Two-electron density-matrix bounds for MgF at 2.6 Å, (9e, 8o)

The bond is stretched from 1.77 to 2.6 Å. H is the Coulomb Hamiltonian of 9 electrons in the 8 natural orbitals of a ²A₁ CASSCF/cc-pVDZ solution, with 6 inner orbitals (4 a₁, 1 b₁, 1 b₂) kept full. This finite model is defined by its integrals in double precision, and its lower bounds say nothing about the continuum.

Orbitals (C2v labels; main atomic weights; outer means beyond the valence shells):
1 (a₁): F 2sσ
2 (b₁), 3 (b₂): F 2pπ
4 (a₁): σ on F; F 2p 84%, Mg 3s 9%
5 (a₁): σ on Mg; Mg 3s 80%, Mg 3p 14%
6 (a₁): partly outer F pσ
7 (b₁), 8 (b₂): outer F pπ

The determinant Φ with occupations |22221000⟩ and unpaired spins up lies at −299.0024 hartree. E is H's lowest doublet eigenvalue, in millihartree (mEh) from there, and −E will be called the correlation energy. How closely does each positivity condition bound E, and what does it forbid?

Energy bounds are rounded outwards (lower ones down, upper ones up). The gaps and percentages that follow come from the printed numbers, and are rounded down where marked ≥.

⟨H⟩ is linear in the one- and two-electron density matrices (the moments), so its minimum under conditions that every state obeys is a lower bound, here certified in interval arithmetic. The minimizing moments are called the optimum. With annihilators a, occupations n = a†a and their total N, ⟨B†B⟩ ≥ 0 for any linear combination B of monomials aa (D), a†a† (Q) or a†a (G). For aaa (T1) or a†aa (T2), the three-electron terms cancel in ⟨B†B + BB†⟩ ≥ 0. With S_z = S = 1/2, the sum rules are ⟨X(N↑ − 5)⟩ = ⟨X(N↓ − 4)⟩ = ⟨XS₊⟩ = 0 for X = 1 or a†a. They fix 10 ↑↑, 20 ↑↓ and 6 ↓↓ electron pairs, and 3, 12 and 6 hole pairs. The 876 distinct moments fill blocks of these sizes.
operators | A₁ | A₂ | B₁ | B₂
D, Q, ΔS_z = 0 | 24 | 8 | 16 | 16
D, Q, ΔS_z = ±1 | 8 | 4 | 8 | 8
G, ΔS_z = 0 | 48 | 16 | 32 | 32
G, ΔS_z = ±1 | 24 | 8 | 16 | 16
T1, ΔS_z = ±1/2 | 64 | 48 | 56 | 56
T1, ΔS_z = ±3/2 | 12 | 16 | 14 | 14
T2, ΔS_z = ±1/2 | 224 | 144 | 184 | 184
T2, ΔS_z = ±3/2 | 64 | 48 | 56 | 56

H couples Φ by V = 189 mEh to a function with occupations |22201200⟩ that lies Δ = 1874 above it, so those two alone reach about Δ/2 − √(V² + Δ²/4) = −19. Full CI (616 ²A₁ functions) gives a state Ψ with the leading weights |22221000⟩ 0.967, |22201200⟩ 0.0064, |21211110⟩ 0.0058, |22111101⟩ 0.0058, |21121011⟩ 0.0048, |20221020⟩ 0.0028 and occupations 1.999, 1.982, 1.982, 1.970, 1.002, 0.029, 0.018, 0.018. Ψ proves E ≤ −104.957 and is numerically exact, so a lower bound's gap to that is its own slack. Among cheaper upper bounds, CISD (79 functions) gives −100.7, CISDT (258 functions) gives −101.4 and CISDTQ (478 functions) gives −104.866, with excitations counted by orbital occupations.

In the ladder, Pauli caps each spin orbital at one electron. An eigenvalue is the least value of a condition's mean square over B with coefficients of norm 1, and the last column has those below −10⁻⁵ of the next two conditions, at each optimum.
conditions | E ≥ | gap | gap over −E | seconds | eigenvalues
D | −6662 | 6557.043 | 6247% | 0.4 | Q −2.2, G −7.2
D+Pauli | −4587 | 4482.043 | 4270% | 0.3 | Q −1.0, G −4.6
DQ | −668 | 563.043 | 536% | 0.3 | G −0.93, T1 −0.21
DG | −118.44 | 13.483 | 13% | 0.7 | Q −0.023, T1 −0.019
DQG | −108.01 | 3.053 | 2.9% | 0.8 | T1 −0.00078, T2 −0.0012
DQG+T1 | −107.10 | 2.143 | 2.0% | 1.5 | T2 −0.00066
DQG+T2 | −105.184 | 0.227 | 0.22% | 11 | –
DQG+T1+T2 | −105.184 | 0.227 | 0.22% | 9.7 | –

D alone lets orbital 1 [F 2sσ] hold 4.31 electrons, and Pauli closes 32% of the D gap.

The D+Pauli optimum violates Q, for example on orbital 5 [σ on Mg]. For B = a†₅↑a†₅↓, B†B = (1−n₅↑)(1−n₅↓) = 1 − n₅↑ − n₅↓ + n₅↑n₅↓ has the mean 0.001 in Ψ, but −0.931 in that optimum. In all, Q closes 87% of the D+Pauli gap. Imposing this inequality alone gives E ≥ −4301, or 7.3% of the gain from Q.

The DQ optimum violates G, for example on orbitals 1 [F 2sσ] and 5 [σ on Mg]. For B = a†₁↓a₅↑, B†B = (1−n₁↓)n₅↑ = n₅↑ − n₁↓n₅↑ has the rounded mean 0.000 in Ψ, but −0.044 in that optimum. In all, G closes 99.5% of the DQ gap. Imposing this inequality alone gives E ≥ −666, or 0.4% of the gain from G. All of G on these 2 orbitals gives E ≥ −666, or 0.4% of that gain.

The DG optimum violates Q, for example on orbitals 2 [F 2pπ] and 7 [outer F pπ]. Take B₁ = a†₇↑a†₇↓ and B₂ = a†₂↑a†₂↓.
rounded mean of | Ψ | DG
B₁†B₁ = (1−n₇↑)(1−n₇↓) = 1 − n₇↑ − n₇↓ + n₇↑n₇↓ | 0.9851 | 0.9854
B₂†B₂ = (1−n₂↑)(1−n₂↓) = 1 − n₂↑ − n₂↓ + n₂↑n₂↓ | 0.0032 | 0.0010
B₁†B₂ = a₇↓a₇↑a†₂↑a†₂↓ = a†₂↑a†₂↓a₇↓a₇↑ | −0.0538 | −0.0644
In the last column the cross term's size exceeds the Cauchy–Schwarz limit √(0.9854×0.0010) = 0.0314. For B = B₁ + 10B₂, ⟨B†B⟩ = 0.9854 + 100×0.0010 − 20×0.0644 = −0.2026, against 0.2291 in Ψ. In all, Q closes 77% of the DG gap. Imposing this 2×2 block alone gives E ≥ −118.12, or 3.1% of the gain from Q. All of Q on these 2 orbitals gives E ≥ −118.10, or 3.3% of that gain.

The DQG optimum violates T1, for example on orbitals 2, 3 [F 2pπ] and 8 [outer F pπ]. For B = a₈↓a₃↓a₂↓ (braces are anticommutators), {B†, B} = n₂↓n₃↓n₈↓ + (1−n₂↓)(1−n₃↓)(1−n₈↓) = 1 − n₂↓ − n₃↓ − n₈↓ + n₂↓n₃↓ + n₂↓n₈↓ + n₃↓n₈↓ has the mean 0.0002 in Ψ, but −0.0005 in that optimum. In all, T1 closes 30% of the DQG gap. Imposing this inequality alone gains next to nothing. All of T1 on these 3 orbitals gives E ≥ −107.97, or 4.4% of the gain from T1.

The DQG optimum violates T2, for example on orbitals 3 [F 2pπ] and 7, 8 [outer F pπ]. For B = a†₇↑a₈↑a₃↑, {B†, B} = n₃↑(1−n₇↑)n₈↑ + (1−n₃↑)n₇↑(1−n₈↑) = n₇↑ − n₃↑n₇↑ + n₃↑n₈↑ − n₇↑n₈↑ has the mean 0.0005 in Ψ, but −0.0003 in that optimum. In all, T2 closes 93% of the DQG gap. Imposing this inequality alone gains next to nothing. All of T2 on these 3 orbitals gives E ≥ −107.98, or 1.1% of the gain from T2.

The DQG+T1 optimum violates T2, for example on orbitals 1 [F 2sσ], 2 [F 2pπ], 5 [σ on Mg] and 7 [outer F pπ]. Take B₁ = a†₅↓a₇↓a₁↑ and B₂ = a†₁↓a₂↓a₁↑.
rounded mean of | Ψ | DQG+T1
{B₁†, B₁} = n₁↑(1−n₅↓)n₇↓ + (1−n₁↑)n₅↓(1−n₇↓) = n₅↓ − n₁↑n₅↓ + n₁↑n₇↓ − n₅↓n₇↓ | 0.00864 | 0.00887
{B₂†, B₂} = n₁↑(1−n₁↓)n₂↓ + (1−n₁↑)n₁↓(1−n₂↓) | 0.00009 | −0.00001
{B₁†, B₂} = [n₁↑ + (1−n₁↑)]a†₁↓a†₇↓a₅↓a₂↓ = a†₁↓a†₇↓a₅↓a₂↓ | 0.00057 | 0.00080
The last column's −0.00001 for B₂ is already impossible, and the cross term makes it worse. For B = B₁ − 7B₂, ⟨B†B + BB†⟩ = 0.00887 − 49×0.00001 − 14×0.00080 = −0.00282, against 0.00507 in Ψ. In all, T2 closes 89% of the DQG+T1 gap. Imposing this 2×2 block alone gains next to nothing. All of T2 on these 4 orbitals gives E ≥ −107.05, or 2.6% of the gain from T2.

The optima's moments, here and above, are uncertified. In this selection, n with no arrow counts both spins, and S is an orbital's spin.
rounded mean of | Ψ | DQG+T1+T2 | DQG+T1 | DQG | DQ
n₁ | 1.999 | 1.999 | 1.999 | 1.999 | 1.962
n₂, n₃ | 1.982 | 1.982 | 1.981 | 1.980 | 1.725
n₄ | 1.970 | 1.970 | 1.968 | 1.967 | 1.813
n₅ | 1.002 | 1.002 | 1.003 | 1.006 | 1.290
n₆ | 0.029 | 0.029 | 0.031 | 0.031 | 0.193
n₇, n₈ | 0.018 | 0.018 | 0.019 | 0.019 | 0.146
a†₆↑a†₆↓a₄↓a₄↑ | −0.080 | −0.080 | −0.083 | −0.085 | −0.244
a†₇↑a†₇↓a₂↓a₂↑ | −0.054 | −0.054 | −0.056 | −0.056 | −0.231
a†₆↑a†₆↓a₂↓a₂↑ | −0.010 | −0.010 | −0.008 | −0.006 | 0.005
S₂·S₇ | −0.008 | −0.008 | −0.008 | −0.008 | 0.000
S₄·S₆ | −0.008 | −0.008 | −0.008 | −0.008 | 0.006

So −105.184 ≤ E ≤ −104.957. CISD provably holds at least 100.7/108.01 ≥ 93.2% of the correlation energy by DQG, and 100.7/105.184 ≥ 95.7% by DQG+T1+T2.